Pairing the squares of a quadratic Hamiltonian

A particle in the plane has coordinates x, y and momenta p, q, with [x, p] = [y, q] = i. Find the lowest energy E₀ of H = (−3y + p + q)² + (y + q)² + (x + y + q)² + (3y − p)².

E₀ is rounded down, and the product state's energy is rounded up. Percentages come from the rounded numbers as printed.

Number the squared operators in order, with [Lⱼ, Lₖ] = icⱼₖ. Then Lⱼ² + Lₖ² ≥ |cⱼₖ|, the difference being (Lⱼ ± iLₖ)†(Lⱼ ± iLₖ). The pairings give
  c₁₂ = −3 − 1 = −4 and c₃₄ = −1 − 3 = −4: H ≥ 8
  c₁₃ = −1 − 3 − 1 = −5 and c₄₂ = 3: H ≥ 8
  c₁₄ = −3 and c₂₃ = 1 − 1 = 0: H ≥ 3

Rotating L₂, L₃ and L₄ keeps H, and turns the first pairing's bound into n·(e ± b) for any unit vector n, where e and b are the two columns above. A rotation of all four makes two pairs that commute with each other, so the best n is sharp. Here e + b = (−8, −2, −3) and e − b = (0, −8, −3), with squared lengths 77 and 73. So E₀ = √77 > 8.774.

With symmetrized products, H = x² + 2xy + 2xq + 20y² − 12yp − 2yq + 2p² + 2pq + 3q². The best centred product state has √(1·2) + √(20·3 − 1²) = √2 + √59 < 9.096, which is 3.7% too high, while the best plain pairing, 8, is 8.8% too low.